Be³⁺ in a harmonic well, m = 2, odd in z: a two-sided bound from Temple's inequality, and the terms that raise the lower bound

An electron moves at distance r from a charge 4 fixed at the origin, and at distance ρ from the z axis. A harmonic trap centred on the origin has frequency 4 along z and 0 across. E is the lowest level with angular momentum 2 about the z axis that is odd in z. In atomic units
  H = −∇²/2 + V, with V = 8z² − 4/r.
The task is to bound E from both sides, without a basis set. Proved bounds are rounded outwards at each step, starting from unrounded values. The window and the final percentages come from the printed energies, and a number after “at most” is rounded up.

The configurations are 0 ≤ ρ ≤ r, and V = −4/r + 8r² − 8ρ². The lowest state is unique and has no nodes beyond those that its symmetry forces, so it is χ times a function of r and ρ, where χ = (x + iy)²z. As ∇²χ = 0, ∇²(χf) = χΔf, where Δf = ∇²f + 2∇χ·∇f/χ. Then
  |∇r|² = 1, |∇ρ|² = 1, ∇r·∇ρ = ρ/r, Δr = 8/r, Δρ = 5/ρ.

Let E₁ be the next level among states of this form, or the start of their continuum if there is none. On these states (H − E)(H − E₁) ≥ 0, as no level lies between. For a trial state with mean ⟨H⟩ < E₁ and variance σ² = ⟨H²⟩ − ⟨H⟩², that gives
  ⟨H⟩ − σ²/(E₁ − ⟨H⟩) ≤ E ≤ ⟨H⟩ (Temple's inequality).
E₁ may be replaced by a proved lower bound that is still above ⟨H⟩, but not by a variational estimate, which is too high. So first bound E₁ from below.

Share the kinetic energy between K = −κ∇²/2 − 4/r and L = −η²∇²/2 + 8z², with κ + η² = 1.
Take K first. This is hydrogen-like, with levels −8/(κn²), and among all states with this symmetry there is one with n = 4 below those with n = 5. So its two lowest levels are at least K₀ = −1/(2κ) and K₁ = −8/(25κ).
Now take L. This is an oscillator with frequencies 0 across the axis and 4η along it. Motion across the axis is free, so the spectrum is continuous from its lowest point. So its two lowest levels are at least L₀ = 6η and L₁ = 6η.
By Weyl's inequality, E₁ is at least K₁ + L₀ and at least K₀ + L₁. Scan η from 0 to 0.95 in steps of 0.05. Some of the results, including the best, are:
  η | K₁ + L₀ | K₀ + L₁
  0 | −0.320 | −0.500
  0.3 | 1.448 | 1.250
  0.6 | 3.100 | 2.818
  0.9 | 3.715 | 2.768
  0.85 | 3.946 | 3.298
The best is η = 0.85, which proves E₁ ≥ 3.946.

Another way is to use 1/r ≤ 1/ρ, where ρ is the distance from the axis. The motions along and across the axis then separate. Across it, there is a two-dimensional hydrogen-like atom, with levels −8/n², and with this angular momentum the lowest two have n = 5/2 and 7/2, and are −32/25 and −32/49. Along it, there is an oscillator of frequency 4, whose two lowest levels of this symmetry are 6 and 14. Exciting one or the other gives at least 5.346 or 12.720, which proves E₁ ≥ 5.346.

The better of these is E₁ ≥ 5.346. Now take ψ = χP exp(−S). For any function g,
  H(χg exp(−S)) = χ(Wg + ∇S·∇g − Δg/2) exp(−S), with W = V + ΔS/2 − |∇S|²/2.
The variance is the mean square of Hψ/ψ − ⟨H⟩, the deviation of the local energy. Each round shows how much of it lies in a few regions, but chooses its term by scanning a fixed list of 16 terms for P and 3 for S, with S limited to three terms in all. A constant in a denominator is tried at two values, and the better is used. Terms are ranked by the lower bound that they give, or by ⟨H⟩ if they give none. The best term, one of the next four, the one with the lowest ⟨H⟩ and a few drawn at random are shortlisted and optimized more thoroughly, and the best of them is kept. A large variational calculation, which is no part of the proof, is done first to set the regions and the constants, to measure gains and to judge when to stop.
The tables below are only computed. Those of the shortlists use unrounded values, and leave out near-ties with the best. For each state that is kept, P is optimized again after S is rounded, and ⟨H⟩ and σ² are enclosed by quadrature with rigorous error bounds.

Start with S = 3.6r and P = 1. The local energy is
  W = 10.4/r − 6.48 + 8r² − 8ρ²,
so its mean and variance follow from those of its terms, which are shown rounded:
  term | mean | covariances with the terms so far
  1/r | 0.90000 | 0.1157
  r² | 1.7361 | −0.3125, 1.407
  ρ² | 1.15741 | −0.2083, 0.938, 0.8038
Then ⟨H⟩ ≈ 7.510 and σ² ≤ 16.7. As ⟨H⟩ is above 5.346, this gives no lower bound yet.

Round 1. Of four regions, which may overlap, those with the most variance are:
  region | probability | share of σ² | mean deviation there
  r < 1.2 | 50% | 26% | 0.3
  r > 4 | under 0.5% | under 0.5% | 35
  ρ < 1.2 | 73% | 53% | 0.6
With S = αr, some shortlisted terms for P have these values of ∇S·∇g − Δg/2:
  g = ρ⁴/r: −16ρ²/r + 7ρ⁴/r³ + 3αρ⁴/r²
  g = r: α − 4/r
  g = ρ⁴: 4αρ⁴/r − 16ρ²
With all the parameters optimized again for each shortlisted term:
  term | its coefficient | ⟨H⟩ | σ² | lower bound
  ρ⁴/r in P | 6.8 | 5.7855 | 5.63 | none
  r in P | −3.9 | 7.2069 | 11.8 | none
  ρ⁴ in P | 7.9 | 5.7610 | 5.47 | none
  r² − ρ² in S | 1.8 | 4.9943 | 0.0556 | 4.836
Keep r² − ρ² in S. Rounded, S = r + 1.84(r² − ρ²) and P = 1.
Then ⟨H⟩ ≈ 4.9869 and σ² ≤ 0.0543. Temple's correction is at most 0.0543/0.359 ≤ 0.152, which proves 4.834 ≤ E ≤ 4.987.

Round 2. Of four regions, which may overlap, those with the most variance are:
  region | probability | share of σ² | mean deviation there
  r > 4 | 21% | 29% | 0.22
  ρ < 1.2 | 3% | 27% | −0.58
  ρ > 4 | 20% | 28% | 0.22
With S = αr + β(r² − ρ²), some shortlisted terms for P have these values of ∇S·∇g − Δg/2:
  g = r: −4/r + α + 2βr − 2βρ²/r
  g = rρ²: −6r − 6ρ²/r + 3αρ² + 2βrρ² − 2βρ⁴/r
With all the parameters optimized again for each shortlisted term:
  term | its coefficient | ⟨H⟩ | σ² | lower bound
  ρ²/(r(1 + r)) in P | −0.57 | 4.96290 | 0.0315 | 4.8806
  ρ² in S | 0.13 | 4.91883 | 0.0242 | 4.8622
  r in P | 1.4 | 4.91332 | 0.0272 | 4.8504
  rρ² in P | −0.0014 | 4.98665 | 0.0526 | 4.8403
Keep ρ²/(r(1 + r)) in P, although r in P gives a lower ⟨H⟩. Rounded, S = 0.97r + 1.91(r² − ρ²) and P = 1 − 0.57ρ²/(r(1 + r)).
Then ⟨H⟩ ≈ 4.96379 and σ² ≤ 0.0318. Temple's correction is at most 0.0318/0.382 ≤ 0.0833, which proves 4.8804 ≤ E ≤ 4.9638.

Round 3. Of four regions, which may overlap, those with the most variance are:
  region | probability | share of σ² | mean deviation there
  r > 4 | 19% | 34% | 0.23
  ρ < 1.2 | 4% | 18% | −0.25
  ρ > 4 | 18% | 33% | 0.23
With S = αr + β(r² − ρ²), some shortlisted terms for P have these values of ∇S·∇g − Δg/2:
  g = r²ρ²: −6r² − 13ρ² + 4αrρ² + 4βr²ρ² − 4βρ⁴
  g = r²: −9 + 2αr + 4βr² − 4βρ²
  g = 1/(3 + r²): 9/(3 + r²)² − 2αr/(3 + r²)² − 4βr²/(3 + r²)² + 4βρ²/(3 + r²)² − 4r²/(3 + r²)³
  g = rρ⁴: −16rρ² − 8ρ⁴/r + 5αρ⁴ + 2βrρ⁴ − 2βρ⁶/r
With all the parameters optimized again for each shortlisted term:
  term | its coefficient | ⟨H⟩ | σ² | lower bound
  r²ρ² in P | −0.000034 | 4.95969 | 0.0304 | 4.8809
  r² in P | −0.0063 | 4.94100 | 0.0237 | 4.8825
  1/(3 + r²) in P | −1.6 | 4.91012 | 0.0115 | 4.8837
  rρ⁴ in P | no gain (meaning under about 1% of what is left to gain)
  ρ² in S | 0.11 | 4.91216 | 0.00762 | 4.8946
Keep ρ² in S, although 1/(3 + r²) in P gives a lower ⟨H⟩. Rounded, S = 0.86r + 1.89(r² − ρ²) + 0.11ρ² and P = 1 − 0.4ρ²/(r(1 + r)).
Then ⟨H⟩ ≈ 4.91241 and σ² ≤ 0.00787. Temple's correction is at most 0.00787/0.433 ≤ 0.0182, which proves 4.8942 ≤ E ≤ 4.9125.

Round 4. Of four regions, which may overlap, those with the most variance are:
  region | probability | share of σ² | mean deviation there
  r > 4 | 2% | 27% | −0.33
  ρ < 1.2 | 10% | 28% | −0.06
  ρ > 4 | 1% | 26% | −0.35
With S = αr + β(r² − ρ²) + γρ², some shortlisted terms for P have these values of ∇S·∇g − Δg/2:
  g = r³: −15r + 3αr² + 6βr³ − 6βrρ² + 6γrρ²
  g = rρ⁴: −16rρ² − 8ρ⁴/r + 5αρ⁴ + 2βrρ⁴ − 2βρ⁶/r + 8γrρ⁴ + 2γρ⁶/r
  g = r²ρ²: −6r² − 13ρ² + 4αrρ² + 4βr²ρ² − 4βρ⁴ + 4γr²ρ² + 4γρ⁴
  g = ρ⁴/r: −16ρ²/r + 7ρ⁴/r³ + 3αρ⁴/r² − 2βρ⁴/r + 2βρ⁶/r³ + 8γρ⁴/r − 2γρ⁶/r³
  g = ρ⁶/r⁵: −30ρ⁴/r⁵ + 35ρ⁶/r⁷ + αρ⁶/r⁶ − 10βρ⁶/r⁵ + 10βρ⁸/r⁷ + 12γρ⁶/r⁵ − 10γρ⁸/r⁷
  g = ρ⁴: −16ρ² + 4αρ⁴/r + 8γρ⁴
With all the parameters optimized again for each shortlisted term:
  term | its coefficient | ⟨H⟩ | σ² | lower bound
  r³ in P | 0.0097 | 4.91198 | 0.00680 | 4.8963
  rρ⁴ in P | 0.00061 | 4.90705 | 0.00347 | 4.8991
  r²ρ² in P | 0.0037 | 4.90909 | 0.00440 | 4.8990
  ρ⁴/r in P | 0.013 | 4.91178 | 0.00480 | 4.9007
  ρ⁶/r⁵ in P | 0.025 | 4.91202 | 0.00671 | 4.8966
  ρ⁴ in P | 0.0047 | 4.90908 | 0.00299 | 4.9022
Keep ρ⁴ in P, although rρ⁴ in P gives a lower ⟨H⟩. Rounded, S = 0.76r + 1.9(r² − ρ²) + 0.18ρ² and P = 1 − 0.36ρ²/(r(1 + r)) + 0.004ρ⁴.
Then ⟨H⟩ ≈ 4.908764 and σ² ≤ 0.00290. Temple's correction is at most 0.00290/0.437 ≤ 0.00664, which proves 4.90212 ≤ E ≤ 4.90877.

Round 5. Of four regions, which may overlap, those with the most variance are:
  region | probability | share of σ² | mean deviation there
  r > 4 | 2% | 42% | −0.16
  ρ < 1.2 | 10% | 35% | −0.02
  ρ > 4 | 2% | 41% | −0.18
With all the parameters optimized again for each shortlisted term:
  term | its coefficient | ⟨H⟩ | σ² | lower bound
  ρ⁶/r⁵ in P | 0.012 | 4.909109 | 0.00286 | 4.90256
  r³ in P | −0.0035 | 4.907860 | 0.00240 | 4.90237
  r²ρ² in P | −0.0083 | 4.907267 | 0.00101 | 4.90498
  ρ²/(r(5 + r)) in P | −0.44 | 4.908091 | 0.00245 | 4.90249
Keep r²ρ² in P. Rounded, S = 0.88r + 1.82(r² − ρ²) + 0.14ρ² and P = 1 − 0.28ρ²/(r(1 + r)) + 0.011ρ⁴ − 0.0078r²ρ².
Then ⟨H⟩ ≈ 4.907125 and σ² ≤ 9.55×10⁻⁴. Temple's correction is at most 9.55×10⁻⁴/0.438 ≤ 0.00219, which proves 4.90493 ≤ E ≤ 4.90713.
In one more round, the best term closes less than a fifth of the gap from the last table's best bound to the large calculation's E, so stop here.

The window is 0.0022 wide, at most 0.21% of the binding energy below the continuum for this symmetry at 6. The large variational calculation gives E ≈ 4.90649 and E₁ ≤ 5.419 (computed). So 71% of the window lies below E, and a better bound on E₁ could cut Temple's correction by at most 15%.